Raising a lower bound a few operators at a time: two Ge–H σ bonds of methylgermane with its Ge–H6, Ge–H7 and Ge–H8 bonds stretched to 1.70 Å

Methylgermane (CH₆Ge, SMILES C[GeH3]), with its Ge–H6, Ge–H7 and Ge–H8 bonds stretched from 1.49 to 1.70 Å. We keep 4 electrons in 4 localized RHF/def2-SVP orbitals, and freeze the other 40. Filled in the mean field: 1 = σ(Ge–H7), 2 = σ(Ge–H8). Empty: 3 = σ*(Ge–H7), 4 = σ*(Ge–H8).

Let a_p and b_p remove an up and a down electron from orbital p, and E_pq = a_p†a_q + b_p†b_q. Then H = Σ h_pq E_pq + ½ Σ (pq|rs) (E_pq E_rs − δ_qr E_ps) is defined by these rounded integrals, with h_pq = h_qp and (pq|rs) = (qp|rs) = (rs|pq). Any others are set to zero. That can drop small repulsion integrals. With that and the rounding, this H is only a model of the active space. Energies are in millihartree.
h11 = −1526, h22 = −1526, h33 = −1012, h44 = −1011, h12 = −75, h14 = −48, h23 = −48, h34 = −73
(11|11) = 535, (11|22) = 246, (11|33) = 461, (11|44) = 268, (22|22) = 536, (22|33) = 268, (22|44) = 461, (33|33) = 438, (33|44) = 285, (44|44) = 439
(12|12) = 6, (13|13) = 114, (14|14) = 15, (23|23) = 15, (24|24) = 114, (34|34) = 18
(11|12) = 6, (11|13) = −75, (11|14) = −7, (11|23) = 33, (11|24) = 41, (11|34) = 19, (22|12) = 6, (22|13) = 41, (22|14) = 33, (22|23) = −7, (22|24) = −75, (22|34) = 19, (33|12) = 5, (33|13) = −59, (33|14) = −4, (33|23) = 22, (33|24) = 42, (33|34) = 11, (44|12) = 5, (44|13) = 42, (44|14) = 22, (44|23) = −4, (44|24) = −59, (44|34) = 11
(12|13) = 10, (12|14) = 7, (12|23) = 7, (12|24) = 10, (12|34) = 6, (13|14) = 10, (13|23) = −5, (13|24) = 10, (13|34) = −6, (14|23) = 5, (14|24) = −5, (14|34) = 12, (23|24) = 10, (23|34) = 12, (24|34) = −6

E₀ is the lowest energy of this finite-basis H for 4 electrons with total spin 0. ⟨H⟩ is linear in the moments γ_pq = ⟨E_pq⟩ and Γ(pq|rs) = ⟨E_pq E_rs⟩ − δ_qr γ_ps, the spin-free one- and two-electron reduced density matrices (RDMs). As H is real, we can take the state to be real, with γ_pq = γ_qp and Γ(pq|rs) = Γ(rs|pq) = Γ(qp|sr). Minimizing ⟨H⟩ over all values of the moments that meet a chosen set of necessary conditions is a semidefinite program, and gives a lower bound (the variational 2-RDM method, or bootstrap).

Our operators are the excitations E_pq, the triplet excitations M_pq = √6 b_p†a_q, the singlet pairs S_pq = b_q a_p + b_p a_q, the triplet pairs T_pq = √6 a_q a_p, the hole pairs S† and T†, and c_p = √2 a_p and c†. The square roots only clear fractions. Averaging a state over all directions of its spin leaves γ and Γ unchanged, so we always do so, for trial states too. Then γ and Γ determine the averages of our operators' products. Normal ordering gives
⟨E_pq†E_rs⟩ = δ_pr γ_qs + Γ(qp|rs)
⟨M_pq†M_rs⟩ = 3δ_pr γ_qs − Γ(qp|rs) − 2Γ(qs|rp)
⟨S_pq†S_rs⟩ = Γ(pr|qs) + Γ(ps|qr)
For holes, add 2δ_pq w_rs + 2δ_rs w_pq − δ_ps w_rq − δ_rq w_ps to each Γ(pq|rs), where w = δ − γ.

The N-representability conditions that we impose are:
- Sum rules, two for the number of electrons and one for the total spin: Σ γ_pp = 4, Σ_r Γ(pq|rr) = 3γ_pq and Σ_r Γ(pr|rq) = 0.
- Box bounds: 0 ≤ γ_pp ≤ 2, 0 ≤ Γ(pp|qq) ≤ 4, and any other γ is within ±1 and Γ within ±2.
- ⟨A†A⟩ ≥ 0 for each single operator A above.
- The square O†O has ⟨O†O⟩ ≥ 0 for every real combination O of the operators in a chosen basis, so that their moment matrix ⟨A†B⟩ is positive semidefinite. It has a block for each type of operator, and the constant 1 counts as type E. Complete blocks give the P (S, T), Q (S†, T†) and G (E, M) conditions.

This H is small enough to diagonalize, so we do that first. To make a trial state, we take the main kets of the exact lowest state, and optimize and round their amplitudes. This trial state, which we don't normalize, gives an upper bound. In its kets, pq creates the singlet pair a_p†b_q† + a_q†b_p†, and pp creates a_p†b_p†.
ψ = 500|11 22⟩ − 57|11 44⟩ − 57|22 33⟩ − 6|11 34⟩ − 6|22 34⟩ + 6|33 44⟩ − 5|12 33⟩ − 5|12 44⟩ − 4|11 33⟩ − 4|22 44⟩ + 3|12 34⟩ + |14 33⟩ + |23 44⟩
Its energy is U ≈ −4088.113, and its correlation energy, counted from its first ket, is 27. The orbitals hold 1.97, 1.97, 0.03 and 0.03 electrons. By the gap we mean U minus the lower bound, and by a gain or loss a rise or fall of the lower bound. We also solve with complete blocks beforehand, and use that bound and E₀ to judge our progress and decide when to stop.

We start with the operators that act only within orbitals {1, 3} or {2, 4}:
Complete blocks: c, c†
Block E: 1, E11, E13, E22, E24, E31, E33, E42, E44
Block M: M11, M13, M22, M24, M31, M33, M42, M44
Block S: all but S12, S14, S23 and S34
Block S†: all but S12†, S14†, S23† and S34†
Block T: T13, T24
Block T†: T13†, T24†
The bound is then −5188.

At each step we look for single operators or small groups that would rule out the current minimizer, and shortlist them, mainly by cheap estimates that use ψ. We try each candidate by solving again, and keep the one that raises the bound most per operator. Those that we show or work through are picked afterwards: the winner, and a sample that favours large gains and violations. Choices are made before rounding, and ties or very near ties are broken arbitrarily. Gains, losses and computed bounds follow from the rounded gaps, so a very small gain or loss shows as zero. Moments, matrix entries, weights and other diagnostics are each rounded from unrounded values, so they can disagree in the last digits, or show as zero when small. Numbers are computed in floating point unless they are called proved. Proved bounds are rounded outwards, and the windows between them come from the printed numbers, as do percentages. By the minimizer we mean the optimal moments, taken near their analytic centre if they aren't unique.

The dual solution is a certificate: it writes ⟨H⟩ as the bound plus nonnegative terms, such as weighted squares. A term's slack is its value in ψ, so the slacks add up to the gap and show where the bound, or ψ, falls short. In a tight certificate, an operator's square can therefore have a large weight only if the operator nearly annihilates ψ. A certificate's split into squares isn't unique, so squares that we quote in different places can come from different splits.

Step 1. The gap is 1100. We try 35 candidates, and show 10.
Terms with most slack, taking at most one from each block: 44(2 − Γ(22|23)) has 89; 44(2 − Γ(11|14)) has 89; 40(2 − Γ(23|44)) has 80.
(a) The minimizer has Γ(14|33) = 2 (0.00 in ψ; coefficient −8 in ⟨H⟩, counting every term with this moment), Γ(13|34) = 2 (0.00 in ψ; coefficient −12 in ⟨H⟩), Γ(11|33) = 0.00, Γ(13|31) = 0.00, Γ(33|44) = 0.07 and Γ(34|43) = −0.03. For O = S13 − S34,
⟨O†O⟩ = [Γ(11|33) + Γ(13|31)] + [Γ(33|44) + Γ(34|43)] − 2[Γ(13|34) + Γ(14|33)] = 0.00 + 0.04 − 8.00 = −7.96, against less than 0.01 in ψ.
Adding S34 would constrain Γ(14|33), Γ(23|44), Γ(13|14), Γ(23|24) and 4 more, whose box-bound terms have slack 80 + 80 + 40 + 40 + 113 = 353. It gains 464.
(b) The minimizer has Γ(24|34) = 2 (0.00 in ψ; coefficient −12 in ⟨H⟩) and Γ(33|34) = 2 (0.00 in ψ; coefficient 22 in ⟨H⟩). For A = M43, B = M24 and C = M33,
⟨A†A⟩ = 3γ33 − 2Γ(33|44) − Γ(34|43) = 0.00
⟨A†B⟩ = −3Γ(24|34) = −6, ⟨B†B⟩ = 3γ44 − 2Γ(22|44) − Γ(24|42) = 0.10
⟨A†C⟩ = −3Γ(33|34) = −6, ⟨B†C⟩ = −2Γ(23|34) − Γ(24|33) = 0.00, ⟨C†C⟩ = 3γ33 − 3Γ(33|33) = 0.00
So O = A + 0.7B + 0.7C has ⟨O†O⟩ = −17, against 0.1 in ψ.
Adding M43 would constrain Γ(14|33), Γ(23|44), Γ(13|41), Γ(23|42) and 6 more, whose box-bound terms have slack 80 + 80 + 36 + 36 + 161 = 393. It gains 410.
Gains from other candidates: E14 → 412; E32 → 347; E34 → 308; M12 → 447; M14 → 359; M23 → 359; M34 → 410; S34† → 373.
We keep S34, which takes a singlet pair from σ*(Ge–H7) and σ*(Ge–H8). Since S34 takes an electron from the nearly empty σ*(Ge–H7), it nearly annihilates ψ, and its square averages to only 0.0017 there. The new certificate has S34 in the square of S34 − 0.18 S13 − 0.18 S24 + 0.06 S11 + …, with weight 88, and its cross terms with S34 supply all of the coefficient 20 of Γ(13|14) in ⟨H⟩.

In tables, O combines the new operators, and perhaps some already in the basis, so that its square has a negative average at the minimizer.

Step 2. The gap is 636. We try 32 candidates, and show 9.
Slack in each block or other part of the certificate, leaving out any that rounds to zero: box bounds 616, E 3, M 1, S 4, S† 1, c 4, c† 7.
Terms with most slack: 58(2 − Γ(11|14)) has 116; 58(2 − Γ(22|23)) has 116; 42(2 + Γ(11|23)) has 84.
The off-diagonal moments that lower the minimizer's energy most, relative to ψ, are Γ(11|23) = −2 (0.00 in ψ; coefficient 66 in ⟨H⟩), Γ(14|22) = −2 (0.00 in ψ; coefficient 66 in ⟨H⟩), Γ(12|13) = −2 (0.00 in ψ; coefficient 20 in ⟨H⟩) and Γ(12|42) = −2 (0.00 in ψ; coefficient 20 in ⟨H⟩).
The minimizer has Γ(11|12) = −2.00 (0.00 in ψ; coefficient 12 in ⟨H⟩) and Γ(14|42) = 2.00 (0.00 in ψ; coefficient −10 in ⟨H⟩). For A = M12, B = M11 and C = M44,
⟨A†A⟩ = 3γ22 − 2Γ(11|22) − Γ(12|21) = 0.00
⟨A†B⟩ = 3γ12 − 3Γ(11|12) = 6.00, ⟨B†B⟩ = 3γ11 − 3Γ(11|11) = 0.00
⟨A†C⟩ = −Γ(12|44) − 2Γ(14|42) = −5.99, ⟨B†C⟩ = −Γ(11|44) − 2Γ(14|41) = 0, ⟨C†C⟩ = 3γ44 − 3Γ(44|44) = 0.00
So O = A − 0.7B + 0.7C has ⟨O†O⟩ = −17, against 0.1 in ψ.
Adding M12 would constrain Γ(11|23), Γ(14|22), Γ(12|13), Γ(12|42) and 2 more, whose box-bound terms have slack 84 + 84 + 40 + 40 + 48 = 296. It gains 223.
Other candidates:
add | O | ⟨O†O⟩ | in ψ | gain
M14 | M14 + M24 | −12 | 0.1 | 246
E14 | E14 − 0.7 E11 + 0.7 E22 | −6.0 | 0.05 | 246
E41 | E11 − E22 − E41 | −6.0 | 2.1 | 203
M21 | M21 − 0.7 M22 + 0.7 M33 | −17 | 0.1 | 223
M23 | M13 + M23 | −12 | 0.1 | 246
S14 | S14 − S24 | −8.0 | 0.02 | 199
S23† | S13† − S23† | −8.0 | 0.03 | 195
T12† | T12† − T24† | −3.7 | <0.01 | 9
We keep M14, which moves an electron from σ*(Ge–H8) to σ(Ge–H7) and flips its spin. Since M14 takes an electron from the nearly empty σ*(Ge–H8), it nearly annihilates ψ, and its square averages to only 0.0029 there. The new certificate has M14 in the square of M33 + 0.44 M22 − 0.38 M14 + 0.26 M44 + …, with weight 99, and its cross terms with M14 supply 33 of the coefficient 66 of Γ(14|22) in ⟨H⟩.

Step 3. The gap is 390. We try 31 candidates, and show 9.
Slack by part: box bounds 372, single operators 1, E 3, M 4, S 3, S† 1, c 1, c† 5.
Terms with most slack: 58(2 − Γ(22|23)) has 116; 42(2 + Γ(11|23)) has 84.
(a) The minimizer has Γ(22|23) = 2 (0.00 in ψ; coefficient −14 in ⟨H⟩), Γ(11|23) = −2 (0.00 in ψ; coefficient 66 in ⟨H⟩), γ11 = 1.95, γ22 = 1.95, Γ(11|11) = 1.95, Γ(11|22) = 3.90, Γ(22|22) = 1.95 and Γ(23|32) = 0.00. For O = E11 − E22 + E32,
⟨O†O⟩ = [γ11 + Γ(11|11)] + [γ22 + Γ(22|22)] + [γ22 + Γ(23|32)] − 2Γ(11|22) + 2Γ(11|23) − 2Γ(22|23) = 3.90 + 3.90 + 1.95 − 7.80 − 4.00 − 4.00 = −6.05, against 2.1 in ψ.
Adding E32 would constrain Γ(22|23), Γ(11|23), Γ(13|23) and Γ(13|32), whose box-bound terms have slack 116 + 84 + 20 + 8 = 228. It gains 196.
(b) The minimizer has Γ(13|32) = 2 (0.00 in ψ; coefficient −10 in ⟨H⟩), Γ(12|33) = 2 (0.00 in ψ; coefficient 10 in ⟨H⟩), γ33 = 0.05, Γ(12|21) = −1.95 and Γ(33|33) = 0.05. For O = M21 + M33,
⟨O†O⟩ = [3γ11 − 2Γ(11|22) − Γ(12|21)] + [3γ33 − 3Γ(33|33)] − 2[Γ(12|33) + 2Γ(13|32)] = 0.00 + 0.00 − 12.00 = −12.00, against 0.1 in ψ.
Adding M21 would constrain Γ(11|23), Γ(12|13), Γ(12|42), Γ(12|33) and Γ(13|32), whose box-bound terms have slack 84 + 40 + 40 + 16 + 8 = 188. It gains 131.
(c) The minimizer has Γ(11|33) = 0.00, Γ(13|31) = 0.00 and Γ(22|33) = 0.00. For O = M13 + M23,
⟨O†O⟩ = [3γ33 − 2Γ(11|33) − Γ(13|31)] + [3γ33 − 2Γ(22|33) − Γ(23|32)] − 2[2Γ(12|33) + Γ(13|32)] = 0.15 + 0.15 − 12.00 = −11.70, against 0.1 in ψ.
Adding M23 would constrain Γ(22|23), Γ(11|23), Γ(13|23), Γ(12|33) and Γ(13|32), whose box-bound terms have slack 116 + 84 + 20 + 16 + 8 = 244. It gains 244.
Gains from other candidates: M12 → 171; M34 → 53; S23 → 192; S12† → 46; S23† → 188; T34 → 3.
We keep M23, which moves an electron from σ*(Ge–H7) to σ(Ge–H8) and flips its spin.

Step 4. The gap is 145.7. We try 29 candidates, and show 10.
Slack by part: box bounds 128, single operators 3, E 5, M 3, S 3, S† 1, c 1, c† 2.
Terms with most slack: 20(2 + Γ(12|13)) has 40; 20(2 + Γ(12|42)) has 40.
Off the diagonal, the energy is lowered most by Γ(12|13) = −2 (0.00 in ψ; coefficient 20 in ⟨H⟩), Γ(12|42) = −2 (0.00 in ψ; coefficient 20 in ⟨H⟩), Γ(13|43) = 2 (0.00 in ψ; coefficient −12 in ⟨H⟩) and Γ(24|34) = 2 (0.00 in ψ; coefficient −12 in ⟨H⟩).
The minimizer has Γ(12|42) = −2 (0.00 in ψ; coefficient 20 in ⟨H⟩), γ11 = 1.92, γ22 = 1.92, γ44 = 0.08, Γ(11|44) = 0.02, Γ(14|41) = −0.02 and Γ(22|22) = 1.90. For O = S14† + S22†,
⟨O†O⟩ = [2 − γ11 − γ44 + Γ(11|44) + Γ(14|41)] + [4 − 4γ22 + 2Γ(22|22)] + 4Γ(12|42) = 0.00 + 0.12 − 8.00 = −7.88, against 0.08 in ψ.
Adding S14† would constrain Γ(12|42) and Γ(13|43), whose box-bound terms have slack 40 + 24 = 64. It gains 65.8.
Other candidates:
add | O | ⟨O†O⟩ | in ψ | gain
E12 | E12 + E24 | −3.9 | 0.05 | 77.7
E21 | E13 + E21 | −3.9 | 0.05 | 77.7
M21 | M13 − M21 | −12 | 0.2 | 79.3
M12 | M12 − M24 | −12 | 0.2 | 79.3
M34 | M13 + M34 | −12 | 0.2 | 50.3
M43 | M24 + M43 | −12 | 0.2 | 50.3
S14 | S14 − S33 | −7.9 | 0.08 | 62.8
S23 | S23 − S44 | −7.9 | 0.08 | 62.8
S23† | S11† + S23† | −7.9 | 0.08 | 65.8
We keep M21, which moves an electron from σ(Ge–H7) to σ(Ge–H8) and flips its spin.

Step 5. The gap is 66.4. We try 30 candidates, and show 9.
Terms with most slack: 12(2 − Γ(13|43)) has 24; 12(2 − Γ(24|34)) has 24; the square of M21 + 0.44 M22 − 0.35 M14 + 0.32 M44 + … with weight 34 has 7.
(a) The minimizer has Γ(13|43) = 2 (0.00 in ψ; coefficient −12 in ⟨H⟩), γ33 = 0.05, γ44 = 0.07, Γ(13|31) = 0.00 and Γ(34|43) = −0.05. For O = E13 − E34,
⟨O†O⟩ = [γ33 + Γ(13|31)] + [γ44 + Γ(34|43)] − 2Γ(13|43) = 0.05 + 0.02 − 4.00 = −3.93, against 0.05 in ψ.
Adding E34 would constrain Γ(13|43) and Γ(24|34), whose box-bound terms have slack 24 + 24 = 48. It gains 47.7.
(b) The minimizer has Γ(24|34) = 2 (0.00 in ψ; coefficient −12 in ⟨H⟩), Γ(22|44) = 0.01, Γ(24|42) = 0.01 and Γ(33|44) = 0.10. For O = M24 + M43,
⟨O†O⟩ = [3γ44 − 2Γ(22|44) − Γ(24|42)] + [3γ33 − 2Γ(33|44) − Γ(34|43)] − 6Γ(24|34) = 0.18 + 0.00 − 12.00 = −11.82, against 0.2 in ψ.
Adding M43 would constrain Γ(13|43) and Γ(24|34), whose box-bound terms have slack 24 + 24 = 48. It gains 49.2.
Gains from other candidates: E12 → 6.6; E43 → 48.6; M34 → 48.9; S14 → 28.6; S23 → 25.3; S14† → 28.4; T14 and T23 → 6.5.
We keep M43, which moves an electron from σ*(Ge–H7) to σ*(Ge–H8) and flips its spin. The new certificate has M43 in the square of M43 + 0.56 M33 + 0.25 M23 + 0.08 M24 + …, with weight 26, and its cross terms with M43 supply all of the coefficient −12 of Γ(24|34) in ⟨H⟩.

Step 6. The gap is 17.20. We try 29 candidates, and show 10.
(a) The minimizer has Γ(12|42) = −0.18 (0.00 in ψ; coefficient 20 in ⟨H⟩), γ22 = 1.94, γ44 = 0.06, Γ(11|22) = 3.85, Γ(12|21) = −1.92, Γ(22|44) = 0.01 and Γ(24|42) = 0.01. For O = M12 − 0.9 M24,
⟨O†O⟩ = [3γ22 − 2Γ(11|22) − Γ(12|21)] + 0.81[3γ44 − 2Γ(22|44) − Γ(24|42)] + 5.4Γ(12|42) = 0.04 + 0.12 − 0.97 = −0.81, against 0.14 in ψ.
Adding M12 gains 9.59.
(b) The minimizer has Γ(13|43) = 0.14 (0.00 in ψ; coefficient −12 in ⟨H⟩), γ33 = 0.05, Γ(11|33) = 0.00, Γ(13|31) = 0.00, Γ(33|44) = 0.08 and Γ(34|43) = −0.04. For O = M34 + 0.9 M13,
⟨O†O⟩ = [3γ44 − 2Γ(33|44) − Γ(34|43)] + 0.81[3γ33 − 2Γ(11|33) − Γ(13|31)] − 5.4Γ(13|43) = 0.06 + 0.12 − 0.76 = −0.58, against 0.14 in ψ.
Adding M34 gains 5.00.
(c) The minimizer has γ11 = 1.95, Γ(11|44) = 0.05, Γ(14|41) = −0.03 and Γ(22|22) = 1.93. For O = S14† + 0.9 S22†,
⟨O†O⟩ = [2 − γ11 − γ44 + Γ(11|44) + Γ(14|41)] + 0.81[4 − 4γ22 + 2Γ(22|22)] + 3.6Γ(12|42) = 0.01 + 0.08 − 0.65 = −0.56, against 0.067 in ψ.
Adding S14† gains 5.59.
Gains from other candidates: E12 → 6.36; E43 → 1.34; S14 → 6.30; S23 → 2.05; S34† → 1.26; T34 → 3.36; T34† → 0.42.
We keep M12, which moves an electron from σ(Ge–H8) to σ(Ge–H7) and flips its spin. The new certificate has M12 in the square of M22 + 0.78 M33 + 0.71 M44 + 0.63 M12 − 0.55 M13 + …, with weight 37, and its cross terms with M12 supply 51 of the coefficient 66 of Γ(11|23) in ⟨H⟩.

Step 7. The gap is 7.61. We try 29 candidates, and show 8.
Slack by part: E 0.9, M 5.0, S 1.3, S† 0.4.
(a) The minimizer has Γ(23|24) = −0.142 (−0.02 in ψ; coefficient 20 in ⟨H⟩), Γ(24|24) = −0.253 (−0.225 in ψ; coefficient 114 in ⟨H⟩), γ22 = 1.96, γ44 = 0.0372, Γ(23|32) = −0.01, Γ(23|42) = −0.01 and Γ(24|42) = −0.0014. For O = E24 + 0.13 E42 + 0.1 E32,
⟨O†O⟩ = [γ44 + Γ(24|42)] + 0.0169[γ22 + Γ(24|42)] + 0.01[γ22 + Γ(23|32)] + 0.26Γ(24|24) + 0.2Γ(23|24) + 0.026Γ(23|42) = 0.0358 + 0.0331 + 0.0195 − 0.0658 − 0.0284 − 0.0003 = −0.0061, against 0.016 in ψ.
Adding E32 gains 1.73.
(b) The minimizer has Γ(13|43) = 0.051 (0.00 in ψ; coefficient −12 in ⟨H⟩), Γ(11|44) = 0.03, Γ(14|41) = −0.01 and Γ(33|33) = 0.04. For O = S14 − 0.8 S33,
⟨O†O⟩ = [Γ(11|44) + Γ(14|41)] + 1.28Γ(33|33) − 3.2Γ(13|43) = 0.020 + 0.051 − 0.163 = −0.092, against 0.058 in ψ.
Adding S14 gains 1.31.
(c) The minimizer has Γ(23|24) = −0.14 (−0.02 in ψ; coefficient 20 in ⟨H⟩) and Γ(22|22) = 1.957 (1.973 in ψ). For A = S22†, B = S34† and C = S44†,
⟨A†A⟩ = 4 − 4γ22 + 2Γ(22|22) = 0.066
⟨A†B⟩ = 2Γ(23|24) = −0.28, ⟨B†B⟩ = 2 − γ33 − γ44 + Γ(33|44) + Γ(34|43) = 1.95
⟨A†C⟩ = 2Γ(24|24) = −0.51, ⟨B†C⟩ = −2γ34 + 2Γ(34|44) = −0.01, ⟨C†C⟩ = 4 − 4γ44 + 2Γ(44|44) = 3.92
So O = A + 0.1B + 0.1C has ⟨O†O⟩ = −0.034, against 0.012 in ψ.
Adding S34† gains 2.91.
Gains from other candidates: M32 → 2.15; M34 → 1.57; M41 → 0.86; S12 → 2.06; T14 and T23 → 2.56.
We keep S34†, which puts a singlet pair into σ*(Ge–H7) and σ*(Ge–H8). The new certificate has S34† in the square of S22† + 0.91 S11† − 0.52 S13† + 0.14 S44† + 0.12 S34† + …, with weight 55, and its cross terms with S34† supply 3.7 of the coefficient 22 of Γ(34|44) in ⟨H⟩.

Step 8. The gap is 4.70. We try 30 candidates, and show 7.
Terms with most slack: the square of M13 + 0.4 M24 − 0.31 M23 − 0.31 M43 + … with weight 41 has 1.1; the square of S22† + 0.9 S11† − 0.55 S13† − 0.49 S24† + … with weight 54 has 0.8; the square of E13 − 0.56 E11 − 0.54 E33 + 0.96 + … with weight 48 has 0.39.
add | O | ⟨O†O⟩ | in ψ | gain
M32 | M14 − 0.9 M33 + 0.6 M24 − 0.5 M13 − 0.1 M32 | −0.037 | 0.070 | 0.63
M34 | M34 + 0.9 M13 | −0.36 | 0.14 | 0.99
M41 | M24 − 0.6 M23 − 0.4 M13 + 0.1 M41 − 0.1 M42 | −0.029 | 0.047 | 0.57
S12 | S44 − 0.6 S34 − 0.1 S12 + 0.1 S22 | −0.026 | 0.011 | 1.11
S14 | S14 − 0.9 S33 | −0.26 | 0.067 | 0.81
S14† | S11† − 0.9 S14† + 0.16 S33† | −0.026 | 0.031 | 0.85
T14, T23, T34 | T13 − 0.6 T14 − 0.5 T23 + 0.5 T34 | −0.063 | 0.030 | 2.10
We keep S12, which takes a singlet pair from σ(Ge–H7) and σ(Ge–H8).

Step 9. The gap is 3.59. We try 28 candidates, and show 10.
Slack by part: E 0.59, M 1.95, S 0.60, S† 0.41, T 0.02, T† 0.02.
add | O | ⟨O†O⟩ | in ψ | gain
E21 | E24 − 0.5 E21 + 0.1 E42 + 0.05 E31 | −0.0067 | 0.012 | 0.25
E34 | E34 − 0.9 E13 | −0.10 | 0.048 | 0.90
M32 | M24 − M33 + 0.5 M14 − 0.3 M13 − 0.1 M42 − 0.06 M32 | −0.015 | 0.016 | 0.46
M34 | M34 + 0.9 M13 | −0.30 | 0.14 | 0.86
M41 | M44 − 0.9 M13 − 0.5 M23 + 0.3 M24 + 0.1 M31 + 0.05 M41 | −0.0085 | 0.012 | 0.26
S14 | S14 − 0.9 S33 | −0.22 | 0.067 | 0.78
S14† | S11† − 0.8 S14† + 0.15 S33† | −0.024 | 0.023 | 0.80
T23 | T24 + 0.9 T13 − 0.5 T23 | −0.011 | 0.011 | 0.11
T34 | T13 + 0.5 T34 | −0.015 | 0.0023 | 0.40
T12† | T24† − 0.5 T12† | −0.015 | 0.0023 | 0.40
We keep E34, which moves an electron from σ*(Ge–H8) to σ*(Ge–H7).

Steps 10 to 13, showing only what we keep:
step | gap | add | O | ⟨O†O⟩ | in ψ | gain
10 | 2.692 | E12, E21, E43 | E21 + E43 − 0.3 E12 | −0.038 | 0.045 | 1.619
11 | 1.073 | M34 | M11 − M44 + 0.8 M22 − 0.3 M34 − 0.2 M43 | −0.0056 | 0.0094 | 0.091
12 | 0.982 | M32, M41 | M13 + 0.5 M33 − 0.13 M24 − 0.12 M31 + 0.02 M32 − 0.02 M41 | −0.0014 | 0.0019 | 0.153
13 | 0.829 | E14, E23, E32, E41 | E24 + 0.7 E23 − 0.4 E14 + 0.13 E42 + 0.02 E32 − 0.02 E41 | −0.0027 | 0.00068 | 0.237

With 19 operators added, the bound is −4088.705 and the gap is 0.592. We stop here, because little is left to gain in this way.

Gains from completing one block: S → 0.052; S† → 0.070; T → 0.055; T† → 0.055.
Completing every block, which gives all of P, Q and G, would leave a gap of 0.480. Adding the T1 and T2 conditions as well, ⟨O†O + OO†⟩ ≥ 0 for every cubic O, would leave 0.048.

To see which of the first 12 choices still matter, we take each out of the final basis in turn:
operators | gain when added | loss if removed now
S34 | 464 | 0.010
M14 | 246 | 0.030
M23 | 244 | 0.030
M21 | 79.3 | 0.023
M43 | 49.2 | 0.017
M12 | 9.59 | 0.023
S34† | 2.91 | 0.092
S12 | 1.11 | 0.038
E34 | 0.90 | 0.520
E12, E21, E43 | 1.619 | 1.089
M34 | 0.091 | 0.017
M32, M41 | 0.153 | 0.111

Every eigenstate is also stationary, with ⟨[H, E_pq]⟩ = 0, which is linear in the same moments.
This is what the most violated of these conditions would have gained at step 3, where the gap was 390 and our choice gained 244:
condition | value at the minimizer | gain
⟨[H, E12]⟩ = 0 | 1183 | 8
⟨[H, E13]⟩ = 0 | 140 | 2
⟨[H, E14]⟩ = 0 | 433 | 1
⟨[H, E23]⟩ = 0 | 2016 | 156
⟨[H, E34]⟩ = 0 | 158 | 13
Imposing them for all p and q gains 261 at that step, 0.000 with the final basis, and 0.000 with complete blocks.

The sum-of-squares certificate for the conditions that we chose, rounded to rational numbers and verified in exact arithmetic, proves E₀ ≥ −4088.706. These are some of its main squares:
weight | operator | slack
251 | E33 + E11 − 0.21 E34 − 2 + … | 0.17
165 | E13 + 0.14 E14 + 0.12 E31 + 0.1 E24 + … | 0.03
163 | E24 + 0.15 E23 + 0.12 E42 + 0.06 E12 + … | 0.03
56 | S22† − 0.44 S24† + 0.12 S11† + 0.12 S44† + … | 0.03
55 | S11† − 0.46 S13† + 0.13 S24† + 0.11 S33† + … | 0.03
26 | M24 + M13 + 0.13 M23 − 0.13 M42 + … | 0.02
The sum E11 + E33 counts the electrons in σ(Ge–H7) and σ*(Ge–H7) together, and that number fluctuates much less than its parts: its variance is 0.0015 in ψ, against 0.052 for E33 alone.
To see why E13 and E31 go together, note that E13|22 33⟩ = E31|11 22⟩. These kets have amplitudes −57 and 500 in ψ, so they cancel in E13 + 0.11 E31. Its square averages to 0.00060 in ψ, against 0.026 for E13 alone.
Note that E24|11 44⟩ = E42|11 22⟩. These kets have amplitudes −57 and 500 in ψ, so they cancel in E24 + 0.11 E42. Its square averages to 0.00060 in ψ, against 0.026 for E24 alone.

With the trial state, we have proved −4088.706 ≤ E₀ ≤ −4088.113, a window of 0.593, or 2.2% of ψ's correlation energy. Our earlier diagonalization gave E₀ ≈ −4088.161, so the lower bound is off by 0.545 and the upper by 0.048.